Hydrogen in a hard sphere with a cubic field

In atomic units and without spin, H = ½p² − 1/r − 0.9(x⁴ + y⁴ + z⁴ − 3x²y² − 3y²z² − 3z²x²) in the continuum ball r < 2, with ψ = 0 at its wall. Enclose E, the lowest level with L_z ≡ 0 mod 4, odd parity in y and even parity in z. Levels are counted within that sector.

Bounds are rounded outwards (lower ones and floors down, upper ones up). Gaps come from the printed numbers.

Split off U = −0.9(x⁴ + y⁴ + z⁴ − 3x²y² − 3y²z² − 3z²x²), which is at least −14.4 in the ball. The rest separates, and local energies bound its first levels:
level | orbital (m) | at least | with U = −14.4
1 | 5g (4) | 7.646 | −6.754
2 | 7i (4) | 13.139 | −1.261
3 | 6g (4) | 16.252 | 1.852
4 | 9l (4) | 19.803 | 5.403
5 | 9l (8) | 19.803 | 5.403
6 | 8i (4) | 24.433 | 10.033
7 | 7g (4) | 27.289 | 12.889
8 | 11n (4) | 27.622 | 13.222
9 | 11n (8) | 27.622 | 13.222
10 | 10l (4) | 33.863 | 19.463

Try f = r⁴(2 − r)Y(4, 4), where Y(ℓ, m) are normalized spherical harmonics with Condon–Shortley signs, taken real and going as sin mφ.
  (x⁴ + y⁴ + z⁴ − 3x²y² − 3y²z² − 3z²x²)Y(4, 4) = r⁴[(0.12587)Y(4, 4) − (4√65/143)Y(6, 4) + (5√17017/2431)Y(8, 8) + (0.088048)Y(8, 4)], and ⟨r⁴⟩ = 572/85.
With ⟨½p²⟩ = 39/4 and ⟨1/r⟩ = 13/20, E ≤ 9.75 − 0.65 − 324/425 ≤ 8.338, and the variance is 56.90. Temple's bound E ≥ ⟨H⟩ − variance/(ρ − ⟨H⟩) needs a floor ρ under level 2 but above ⟨H⟩, and −1.261 is too low.

To raise it, replace U by sU − 14.4(1 − s), so that every level rises with s. A floor ρ for one level then stays valid at larger s. There, each negative root of (H − ρ)v = μ(H − ρ)²v in a basis gives a floor ρ + 1/μ for one of the levels below (Lehmann). With 100 polynomials, and each s chosen beforehand from their Ritz values:
s | floor used | new floors, from level 1 | seconds, given the matrices
0.4 | 19.463 for level 10 | −1.270, 4.814, 7.401, 10.670, 11.371, 16.004, 18.488, 18.992, 19.338 | 0.007
0.55 | 18.488 for level 7 | 0.754, 7.065, 9.468, 12.651, 13.597, 18.210 | 0.004
0.85 | 18.210 for level 6 | 4.748, 11.496, 13.600, 16.625, 18.005 | 0.004
0.95 | 18.005 for level 5 | 6.061, 12.945, 14.984, 17.733 | 0.004
1 | 17.733 for level 4 | 6.715, 13.664, 15.678 | 0.004
With ρ = 13.664 as the floor for level 2, the single function f gives E ≥ 8.3376 − 56.90/5.326 ≥ −3. Four orthogonal functions, each normalized, do better:
function | row of H | row of H² | coefficient
r⁴(2 − r)Y(4, 4) | 8.3376, 4.1408, 1.4779, −1.7916 | 126.416, 255.549, 44.334, −64.786 | 50
r⁴(2 − r)(r − 11/7)Y(4, 4) | 4.1408, 20.9859, 0.8968, −1.3177 | 255.549, 961.052, 56.543, −91.373 | −14
r⁶(2 − r)Y(6, 4) | 1.4779, 0.8968, 17.6527, 0.7043 | 44.334, 56.543, 520.904, 28.267 | −1
r⁸(2 − r)Y(8, 8) | −1.7916, −1.3177, 0.7043, 23.9136 | −64.786, −91.373, 28.267, 1071.733 | 1
That mixture has ⟨H⟩ ≈ 18935.3301/2698 ≈ 7.0183, ⟨H²⟩ ≈ 141403.343/2698 ≈ 52.410 and variance 3.15, so 6.54 ≤ E ≤ 7.02.

Lehmann's lower bound is Temple's for the best mixture. Here it and Ritz's upper bound use polynomials in r, x, y and z that vanish at the wall, and Δ ≈ 6.95 is the distance to level 2.
degree | functions | Lehmann from 13.664 | Ritz | gap/Δ | seconds, given the matrices
5 | 1 | −3 | 9 | 1.7 | 0.003
6 | 2 | 6.51 | 7.11 | 0.086 | 0.003
7 | 4 | 6.62 | 6.98 | 0.052 | 0.003
8 | 6 | 6.62 | 6.93 | 0.045 | 0.004
9 | 10 | 6.65 | 6.80 | 0.022 | 0.003
11 | 20 | 6.7118 | 6.7206 | 0.0013 | 0.003
13 | 35 | 6.7142 | 6.7166 | 3.5e-4 | 0.004
15 | 56 | 6.715473 | 6.715569 | 1.4e-5 | 0.005
18 | 100 | 6.7155290 | 6.7155371 | 1.2e-6 | 0.008
The first floor, −1.261, is below E itself.

The best function has ⟨x⁴ + y⁴ + z⁴ − 3x²y² − 3y²z² − 3z²x²⟩ ≈ 1.50 (f has 0.847), and its largest weights are 0.9553 on Y(4, 4), 0.0266 on Y(6, 4), 0.0157 on Y(8, 8), 0.0019 on Y(8, 4) and 2.8e-4 on Y(10, 8) (uncertified).

Scaling the applied field:
factor | steps in s | level 2's floor before | after | lower | upper
0.1 | 1 | 11.699 | 13.225 | 7.58905 | 7.58906
0.3 | 2 | 8.819 | 13.384 | 7.45104 | 7.45105
0.7 | 4 | 3.059 | 13.614 | 7.08091 | 7.08092
1 | 5 | −1.261 | 13.664 | 6.71552 | 6.71554
1.3 | 7 | −5.581 | 12.647 | 6.26779 | 6.26786